4-state Potts model on the bcc lattice, with J₁, J₂, J₃ and J₄

The infinite bcc lattice consists of the integer points (x, y, z) with all three coordinates even or all odd, with metric R² = x² + y² + z². Each site has one of 4 colours s, and H = Σ J δ(sᵢ, sⱼ), counting each pair once, with couplings labelled by symmetry class.

class | R² | example | pairs per site
1 | 3 | (0,0,0) to (1,1,1) | 4
2 | 4 | (0,0,0) to (2,0,0) | 3
3 | 8 | (0,0,0) to (2,2,0) | 6
4 | 11 | (0,0,0) to (3,1,1) | 12

Bound the ground-state energy per site, E₀, for (J₁, J₂, J₃, J₄) = (20, −16, 6, −3), (5, −4, 3, −1), (4, 1, 4, 1), (5, 2, 1, 2), (8, 8, 1, −2) and (3, −2, 1, 1).

With spatial averages P = ⟨δ(sᵢ, sⱼ)⟩, the energy per site is E = 4J₁P₁ + 3J₂P₂ + 6J₃P₃ + 12J₄P₄. An inequality that holds in every state of a small cluster can be averaged over all the cluster's symmetry images. That makes it a linear constraint on these moments in any configuration, periodic or not. Below, a, b, c, … are the values on a cluster's sites, in order, and brackets give the classes of their pairs. Each step adds a constraint that the last optimum violates, and minimizes E again. The steps were picked from a wider search, with the final certificate known.

For (20, −16, 6, −3), E = 80P₁ − 48P₂ + 36P₃ − 36P₄. Term by term, E ≥ −84 at the moments (P₁, P₂, P₃, P₄) = (0, 1, 0, 1).
On the triangle a (−2,0,0), b (0,0,0), c (1,1,1) [bc in class 1; ab in 2; ac in 4], weights −1, 1, 1 give ⟨Σ N²⟩ = 3 + 2P₁ − 2P₂ − 2P₄ ≥ 1, or L₁ = 1 + P₁ − P₂ − P₄ ≥ 0. Here N is the total weight of the sites of one colour, and 4 integers with a given sum have the least Σ N² when as equal as possible. It was −1 at the last optimum; now linear programming gives E ≥ −48 at (0, 1, 0, 0).
On the right triangle a (0,0,0), b (2,0,0), c (0,2,0) [ab, ac in 2; bc in 3], weights −1, 1, 1 give ⟨Σ N²⟩ = 3 − 4P₂ + 2P₃ ≥ 1, or L₂ = 1 − 2P₂ + P₃ ≥ 0. It was −1; now E ≥ −42 at (0, 1/2, 0, 1/2).
On a (0,0,0), b (1,1,1), c (3,1,1), d (0,2,2) [ab, bd in 1; bc in 2; ad in 3; ac, cd in 4], weights 1, 1, −1, 1 give ⟨Σ N²⟩ = 4 + 4P₁ − 2P₂ + 2P₃ − 4P₄ ≥ 1+1, or L₃ = 1 + 2P₁ − P₂ + P₃ − 2P₄ ≥ 0. It was −1/2; now E ≥ −33 at (0, 1/2, 0, 1/4).
On the tetrahedron a (0,0,0), b (2,0,0), c (0,2,0), d (0,0,2) [ab, ac, ad in 2; bc, bd, cd in 3], weights −1, 1, 1, 1 give ⟨Σ N²⟩ = 4 − 6P₂ + 6P₃ ≥ 1+1, or L₄ = 1 − 3P₂ + 3P₃ ≥ 0. It was −1/2; now E ≥ −32 at (0, 2/3, 1/3, 1/3).
The certificate is E + 32 = 12L₂ + 18L₃ + 2L₄ + 44P₁, in which no term is negative. From above, a search of periodic cells suggests colour 1 where z ≡ 0 mod 3; colour 2 for 2; otherwise colour 3 (3-site cell). Per cell 0 of 12, 6 of 9, 6 of 18 and 12 of 36 pairs are alike, which matches the optimum, so E₀ = −32.
Relative to the ordering energy (a uniformly random configuration’s energy minus this one’s), 8 + 32 = 40, the gap went 130%, 40%, 25%, 2.5%, 0, and dropping one constraint reopens it to 20% (L₃) or 2.5% (L₄). Dropping just L₂ costs nothing. For general couplings the multipliers are −3J₂ − 6J₃ on L₂, −6J₄ on L₃, J₂ + 4J₃ + 2J₄ on L₄ and 4J₁ + 12J₄ on P₁. Varying J₃ alone, the proof holds for 11/2 ≤ J₃ ≤ 8. Above 8 the structure is beaten by colour 1 where 3x − z ≡ 0, 6 mod 16; colour 2 for 4, 10; colour 3 for 8, 14; otherwise colour 4 (8-site cell), with moments (0, 1/2, 1/6, 1/3).

For (5, −4, 3, −1), E = 20P₁ − 12P₂ + 18P₃ − 12P₄. With L₁ to L₄, E ≥ −8 at (0, 1/3, 0, 1/3).
On the centred tetrahedron a (0,0,0), b (2,2,0), c (1,1,1), d (2,0,2), e (0,2,2) [ac, bc, cd, ce in 1; ab, ad, ae, bd, be, de in 3], unit weights give ⟨Σ N²⟩ = 5 + 8P₁ + 12P₃ ≥ 4+1+1+1, or L₅ = −1 + 4P₁ + 6P₃ ≥ 0. It was −1; now E ≥ −7 at (0, 1/2, 1/6, 1/3).
The certificate is E + 7 = 6L₃ + 2L₄ + L₅ + 4P₁. Take colour 1 where 3x − z ≡ 0, 6 mod 16; colour 2 for 4, 10; colour 3 for 8, 14; otherwise colour 4 (8-site cell). Per cell 0 of 32, 12 of 24, 8 of 48 and 32 of 96 pairs are alike, which matches the optimum, so E₀ = −7.
Relative to the ordering energy, 7/2 + 7 = 21/2, the gap went 9.5%, 0, and dropping one constraint reopens it to 29% (L₃), 4.8% (L₄) or 9.5% (L₅). As P₃ = 1/6 + (1/6)L₅ − (2/3)P₁, any configuration within ε of E₀ has 1/6 − (1/6)ε ≤ P₃ ≤ 1/6 + (1/6)ε.

For (4, 1, 4, 1), E = 16P₁ + 3P₂ + 24P₃ + 12P₄. With L₁ to L₅, E ≥ 4 at (0, 0, 1/6, 0).
On a (1,−1,−1), b (−2,0,0), c (0,2,0), d (1,1,1), e (0,0,2) [cd, de in 1; ad, bc, be, ce in 3; ab, ac, ae, bd in 4], unit weights give ⟨Σ N²⟩ = 5 + 4P₁ + 8P₃ + 8P₄ ≥ 4+1+1+1, or L₆ = −1 + 2P₁ + 4P₃ + 4P₄ ≥ 0. It was −1/3; now E ≥ 5 at (0, 0, 1/6, 1/12).
On a (0,0,0), b (2,0,0), c (0,2,0), d (2,2,0), e (1,1,1) [ae, be, ce, de in 1; ab, ac, bd, cd in 2; ad, bc in 3], unit weights give ⟨Σ N²⟩ = 5 + 8P₁ + 8P₂ + 4P₃ ≥ 4+1+1+1, or L₇ = −1 + 4P₁ + 4P₂ + 2P₃ ≥ 0. It was −2/3; now E ≥ 11/2 at (0, 1/6, 1/6, 1/12).
On a (1,1,−1), b (0,0,0), c (2,0,0), d (0,2,0), e (1,1,1) [ab, ac, ad, be, ce, de in 1; ae, bc, bd in 2; cd in 3], unit weights give ⟨Σ N²⟩ = 5 + 12P₁ + 6P₂ + 2P₃ ≥ 4+1+1+1, or L₈ = −1 + 6P₁ + 3P₂ + P₃ ≥ 0. It was −1/3, but (1/10, 1/10, 1/10, 1/10) still reaches 11/2.
On a (0,0,0), b (2,2,0), c (1,−1,1), d (−1,1,1), e (2,0,2), f (0,2,2) [ac, ad, ce, df in 1; ab, ae, af, be, bf, cd, ef in 3; bc, bd, cf, de in 4], unit weights give ⟨Σ N²⟩ = 6 + 8P₁ + 14P₃ + 8P₄ ≥ 4+4+1+1, or L₉ = −2 + 4P₁ + 7P₃ + 4P₄ ≥ 0. It was −1/2; now E ≥ 7 at (1/10, 1/10, 1/10, 9/40).
The certificate is E − 7 = (1/4)L₅ + (3/4)L₇ + 3L₉. Take colour 1 at (0,0,0); colour 2 at (0,2,0); colour 3 at (2,0,0); otherwise colour 4, with periods (1,1,1), (−1,3,−1), (−1,−1,3) (4-site cell). Per cell 4 of 16, 0 of 12, 0 of 24 and 12 of 48 pairs are alike, and the moments are (1/4, 0, 0, 1/4), so E₀ = 7.
Relative to the ordering energy, 55/4 − 7 = 27/4, the gap went 44%, 30%, 22%, 22%, 0, and dropping one constraint reopens it to 2.5% (L₅), 2.8% (L₇) or 22% (L₉). The simpler choice of colour 1 where z ≡ 0 mod 3; colour 2 for 2; otherwise colour 3 (3-site cell) has moments (0, 2/3, 1/3, 1/3), so the certificate's nonzero terms are L₅ = 1, L₇ = 7/3 and L₉ = 5/3, and it lies (1/4)·1 + (3/4)·(7/3) + 3·(5/3) = 7 above the lower bound.

For (5, 2, 1, 2), E = 20P₁ + 6P₂ + 6P₃ + 24P₄. With L₁ to L₉, E ≥ 22/7 at (0, 5/21, 2/7, 0).
On a (0,0,0), b (2,0,0), c (1,1,1), d (3,1,1), e (1,3,1), f (0,0,2) [ac, bc, bd, cf in 1; ab, af, cd, ce in 2; bf, de in 3; ad, ae, be, df, ef in 4], unit weights give ⟨Σ N²⟩ = 6 + 8P₁ + 8P₂ + 4P₃ + 10P₄ ≥ 4+4+1+1, or L₁₀ = −2 + 4P₁ + 4P₂ + 2P₃ + 5P₄ ≥ 0. It was −10/21; now E ≥ 27/7 at (0, 5/14, 2/7, 0).
On a (2,0,0), b (0,2,0), c (3,1,1), d (1,3,1), e (0,0,2), f (1,1,3) [ac, bd, ef in 1; ab, ae, be, cd, cf, df in 3; ad, af, bc, bf, ce, de in 4], unit weights give ⟨Σ N²⟩ = 6 + 6P₁ + 12P₃ + 12P₄ ≥ 4+4+1+1, or L₁₁ = −2 + 3P₁ + 6P₃ + 6P₄ ≥ 0. It was −2/7; now E ≥ 4 at (0, 1/3, 1/3, 0).
The certificate is E − 4 = (3/2)L₁₀ + (1/2)L₁₁ + (25/2)P₁ + (27/2)P₄. Take colour 1 at (0,0,0); colour 2 at (0,0,2); colour 3 at (1,1,3); otherwise colour 4, with periods (0,2,0), (2,0,2), (2,0,−2) (4-site cell). Per cell 0 of 16, 4 of 12, 8 of 24 and 0 of 48 pairs are alike, which matches the optimum, so E₀ = 4.
Relative to the ordering energy, 14 − 4 = 10, the gap went 8.6%, 1.4%, 0, and dropping one constraint reopens it to 6.7% (L₁₀) or 1.4% (L₁₁). As P₃ = 1/3 + (1/6)L₁₁ − (1/2)P₁ − P₄, any configuration within ε of E₀ has 1/3 − (2/27)ε ≤ P₃ ≤ 1/3 + (1/3)ε.

For (8, 8, 1, −2), E = 32P₁ + 24P₂ + 6P₃ − 24P₄. With L₁ to L₁₁, E ≥ −18 at (0, 0, 1, 1).
On (0,0,0), (0,2,0), (3,1,1) [ab in 2; ac, bc in 4], weights 1, 1, −1 give ⟨Σ N²⟩ = 3 + 2P₂ − 4P₄ ≥ 1, or L₁₂ = 1 + P₂ − 2P₄ ≥ 0. It was −1; now E ≥ −36/5 at (0, 1/5, 2/5, 3/5).
On the tetrahedron a (1,1,−1), b (0,0,0), c (0,2,0), d (3,1,1) [ab, ac in 1; bc in 2; ad in 3; bd, cd in 4], weights 1, 1, 1, −1 give ⟨Σ N²⟩ = 4 + 4P₁ + 2P₂ − 2P₃ − 4P₄ ≥ 1+1, or L₁₃ = 1 + 2P₁ + P₂ − P₃ − 2P₄ ≥ 0. It was −2/5; now E ≥ −50/7 at (1/14, 1/7, 1/7, 4/7).
On the tetrahedron a (0,0,0), b (0,2,0), c (3,1,1), d (0,0,2) [ab, ad in 2; bd in 3; ac, bc, cd in 4], weights 1, 1, −1, 1 give ⟨Σ N²⟩ = 4 + 4P₂ + 2P₃ − 6P₄ ≥ 1+1, or L₁₄ = 1 + 2P₂ + P₃ − 3P₄ ≥ 0. It was −2/7; now E ≥ −86/15 at (1/30, 1/5, 1/5, 8/15).
On a (−1,1,−1), b (1,1,−1), c (0,0,0), d (2,0,0), e (0,2,0), f (2,2,0), g (−1,1,1), k (1,1,1), with [ab] for δ(a, b), add these lines, whose means follow the arrows:
  2([ac] + [ae] + [bc] + [bd] + [be] + [bf] + [cg] + [ck] + [dk] + [eg] + [ek] + [fk]) → 24P₁
  3([ag] + [df]) + 2([bk] + [ce]) → 10P₂
  −2([ad] + [af] + [dg] + [fg]) → −8P₄
Over 4⁸ states the least sum is 0, so L₁₅ = 12P₁ + 5P₂ − 4P₄ ≥ 0. It was −11/15; now E ≥ −70/17 at (7/68, 5/51, 5/51, 22/51).
On a (0,0,0), b (2,0,0), c (0,2,0), d (2,2,0), e (1,1,3) [ab, ac, bd, cd in 2; ad, bc in 3; ae, be, ce, de in 4], weights 1, 1, 1, 1, −1 give ⟨Σ N²⟩ = 5 + 8P₂ + 4P₃ − 8P₄ ≥ 1+1+1, or L₁₆ = 1 + 4P₂ + 2P₃ − 4P₄ ≥ 0. It was −7/51; now E ≥ −161/41 at (7/82, 8/41, 9/82, 1/2).
On a (0,0,0), b (0,2,0), c (−3,1,1), d (−1,1,1), e (1,1,1), f (3,1,1), g (0,0,2), k (0,2,2), add:
  2([ad] + [ae] + [bd] + [be] + [dg] + [dk] + [eg] + [ek]) → 16P₁
  4([ab] + [ag] + [bk] + [gk]) + 2[de] − 2([cd] + [ef]) → 14P₂
  4([ak] + [bg]) → 8P₃
  −3([ac] + [af] + [bc] + [bf] + [cg] + [ck] + [fg] + [fk]) → −24P₄
Over 4⁸ states the least sum is −6, so L₁₇ = 3 + 8P₁ + 7P₂ + 4P₃ − 12P₄ ≥ 0. It was −21/41; now E ≥ −49/13 at (7/52, 1/13, 9/26, 1/2).
On a (1,1,−1), b (−2,0,0), c (0,0,0), d (−2,2,0), e (0,2,0), f (1,1,1) [ac, ae, cf, ef in 1; af, bc, bd, ce, de in 2; be, cd in 3; ab, ad, bf, df in 4], weights 1, −1, 1, −1, 1, 1 give ⟨Σ N²⟩ = 6 + 8P₁ + 2P₂ − 4P₃ − 8P₄ ≥ 1+1, or L₁₈ = 2 + 4P₁ + P₂ − 2P₃ − 4P₄ ≥ 0. It was −1/13; now E ≥ −94/25 at (13/100, 2/25, 8/25, 49/100).
The certificate is E + 94/25 = (59/25)L₁₅ + (58/25)L₁₆ + (2/5)L₁₇ + (3/25)L₁₈. Take colour 1 where x − 4y + z ≡ 0 mod 12; colour 2 for 6; colour 3 for 4, 10; otherwise colour 4 (6-site cell). Per cell 4 of 24, 0 of 18, 14 of 36 and 32 of 72 pairs are alike, and the moments are (1/6, 0, 7/18, 4/9), so −94/25 ≤ E₀ ≤ −3. The gap, (59/25)·(2/9) + (2/5)·(5/9) + (3/25)·(1/9) = 19/25, comes from L₁₅ = 2/9, L₁₇ = 5/9 and L₁₈ = 1/9. The search did not close it.
Relative to the ordering energy, 19/2 + 3 = 25/2, the gap went 120%, 34%, 33%, 22%, 8.9%, 7.4%, 6.2%, 6.1%, and dropping one constraint widens it to 15% (L₁₅), 8.8% (L₁₆), 7.4% (L₁₇) or 6.2% (L₁₈). The simpler choice of colour 1 where 3x − z ≡ 0 mod 8; colour 2 for 4; colour 3 for 6; otherwise colour 4 (4-site cell) has moments (0, 1/3, 1/6, 1/3), so the certificate's nonzero terms are L₁₅ = 1/3, L₁₆ = 4/3, L₁₇ = 2 and L₁₈ = 2/3, and it lies (59/25)·(1/3) + (58/25)·(4/3) + (2/5)·2 + (3/25)·(2/3) = 119/25 above the lower bound.

For (3, −2, 1, 1), E = 12P₁ − 6P₂ + 6P₃ + 12P₄. With L₁ to L₁₈, E ≥ −2 at (0, 2/3, 1/3, 0).
The certificate is E + 2 = 3L₂ + (1/2)L₁₁ + (21/2)P₁ + 9P₄. Take colour 1 where z ≡ 0 mod 4; colour 2 for 1; colour 3 for 2; otherwise colour 4 (4-site cell). Per cell 0 of 16, 8 of 12, 8 of 24 and 0 of 48 pairs are alike, which matches the optimum, so E₀ = −2.
For general couplings the multipliers are −3J₂/2 on L₂, (J₂ + 4J₃)/4 on L₁₁, (16J₁ − 3J₂ − 12J₃)/4 on P₁ and (24J₄ − 3J₂ − 12J₃)/2 on P₄. Varying J₂ alone, the proof holds for −4 ≤ J₂ ≤ 0. Below −4 the structure is beaten by colour 1 where x ≡ 0 mod 2; otherwise colour 2 (2-site cell), with moments (0, 1, 1, 0). Above 0 it is beaten by colour 1 at (0,0,0); colour 2 at (0,0,2); colour 3 at (1,1,3); otherwise colour 4, with periods (0,2,0), (2,0,2), (2,0,−2) (4-site cell), with moments (0, 1/3, 1/3, 0).

The searches whose results were kept took 0.8 s.